Quantum bond vibrations in a C₁₅H₉⁻ skeleton with one four-membered ring, one five-membered ring and two six-membered rings

In a Su–Schrieffer–Heeger model without Coulomb terms, 16 π electrons in all, each of spin ½, move on 15 carbon atoms, bonded along 1–2–3–4–5–1, 3–9–8–7–6–4, 7–13–12–11–10–8, 10–15–14–11. The one-electron matrix h has −t on each of the 18 bonds, and each t is the coordinate of its own untruncated oscillator, with the potential (t − 1)²/κ and the quantum ω. In units of an unstrained bond's hopping, κ = 1 and ω = 0.1. Enclose the ground energy E, counted from the free oscillators' zero-point energy.

Bounds are rounded outwards (lower ones down, upper ones up), and both terms of a bond's energy are rounded so as to lower it. The tables' gaps come from the printed numbers.

At t = 1, det(x + h) = x(x¹⁴ − 18x¹² + 124x¹⁰ − 2x⁹ − 416x⁸ + 22x⁷ + 715x⁶ − 76x⁵ − 597x⁴ + 98x³ + 195x² − 38x − 9). The occupied Hückel levels are −2.517, −2.207, −1.675, −1.383, −1.054, −0.811, −0.402, 0, which before rounding give −20.100. A Lewis structure that doubles 1–5, 3–9, 4–6, 7–8, 10–15, 11–14, 12–13, at t = 2, gives E ≤ −7·3 = −21.

At any geometry the electrons' energy is at least −tr|X| + μ, with X = h − μ, and tr|X| ≤ tr(A + XA⁻¹X)/2 for every matrix A > 0. That is quadratic in the t's, so H lies above a set of softened harmonic oscillators. For μ = 0 and a diagonal A, each atom adds −A/2. A bond gains −ct², with c the mean of 1/A on its two atoms, and its ground energy is −c/(1 − κc) + (ω/2)(√(1 − κc) − 1).
A = 2.6, as in McClelland's bound, gives E ≥ −15·1.3 − 18(0.625 + 0.0108) = −30.9444. Better, take A = 2.4 on the nine atoms with two bonds and 2.8 on the six atoms with three bonds:
four bonds of type 2–2: c = 5/12, 1 − κc = 7/12, energy −0.7143 − 0.0119
ten bonds of type 2–3: c = 65/168, 1 − κc = 103/168, energy −0.6311 − 0.0109
four bonds of type 3–3: c = 5/14, 1 − κc = 9/14, energy −0.5556 − 0.01
So E ≥ −(9·2.4 + 6·2.8)/2 − 4·0.7262 − 10·0.642 − 4·0.5656 = −30.7872.

From above, relaxing the bonds to t = 1 + κp, with p the bond order, moves the levels to −3.88, −3.38, −2.61, −2.22, −1.79, −1.22, −0.99, −0.24, at an elastic cost of 6.330. From the unrounded levels, that determinant gives E ≤ −26.338, and mixing in states with one phonon and one electron–hole pair gives E ≤ −26.415 (40 ms). The unrounded levels' HOMO–LUMO gap goes from 0.144 to 0.965. The tables give upper minus lower bound relative to the upper bound's gain over Hückel, here 6.315. The choice A = |X|, with μ at the Fermi level, makes the inequality exact at one geometry. At the relaxed one its diagonal is 2.22, 2.02, 2.47, 2.47, 2.02, 2.00, 2.48, 2.48, 1.99, 2.19, 2.25, 2.20, 2.08, 2.01, 2.02. The first two rows are worked above, and the last bound is a separate certificate with a full matrix A.
A | E ≥ | gap
a number | −30.9444 | 72%
by number of bonds | −30.7872 | 69%
|X| with every t ≈ 1.56 | no bound: the oscillators are unstable | undefined
|X| at the relaxed geometry | no bound: the oscillators are unstable | undefined
optimized (0.4 s) | −26.772 | 5.7%

The optimized A leaves frequencies of 0.05 to 0.81 times ω. Against the determinant it loses 0.434, 16% of that in the potential's minimum and 84% in zero-point energy, while the phonon admixture gains 0.077. Uncertified:
bonds | Hückel p | relaxed t | mean t in the lower bound
1–2 | 0.66 | 1.67 | 1.66
1–5 | 0.65 | 1.66 | 1.65
2–3 | 0.54 | 1.55 | 1.54
3–4 | 0.43 | 1.43 | 1.44
3–9 | 0.62 | 1.62 | 1.59
4–5 | 0.56 | 1.56 | 1.55
4–6 | 0.61 | 1.61 | 1.58
6–7 | 0.59 | 1.63 | 1.63
7–8 | 0.43 | 1.46 | 1.44
7–13 | 0.58 | 1.52 | 1.50
8–9 | 0.57 | 1.61 | 1.61
8–10 | 0.60 | 1.54 | 1.52
10–11 | 0.63 | 1.73 | 1.53
10–15 | 0.19 | 1.08 | 1.28
11–12 | 0.67 | 1.57 | 1.58
11–14 | 0.16 | 1.07 | 1.26
12–13 | 0.63 | 1.74 | 1.72
14–15 | 0.92 | 1.98 | 1.79

one change | range of relaxed t | E ≥, relaxed A | E ≥, optimized A | E ≤ | gap
ω = 0.03 | as above | unstable | −26.542 | −26.362 | 2.9%
ω = 0.3 | as above | unstable | −27.467 | −26.547 | 14%
ω = 0.5 | as above | unstable | −28.105 | −26.659 | 22%
ω = 1 | as above | unstable | −29.542 | −26.885 | 39%
κ = 0.1 | 1.01 to 1.09 | −20.801 | −20.795 | −20.725 | 11%
κ = 0.2 | 1.03 to 1.19 | −21.479 | −21.469 | −21.353 | 9.3%
κ = 0.3 | 1.04 to 1.28 | −22.150 | −22.135 | −21.981 | 8.2%
κ = 1.2 | 1.07 to 2.18 | unstable | −28.107 | −27.692 | 5.5%
κ = 1.5 | 1.07 to 2.48 | unstable | −30.120 | −29.617 | 5.3%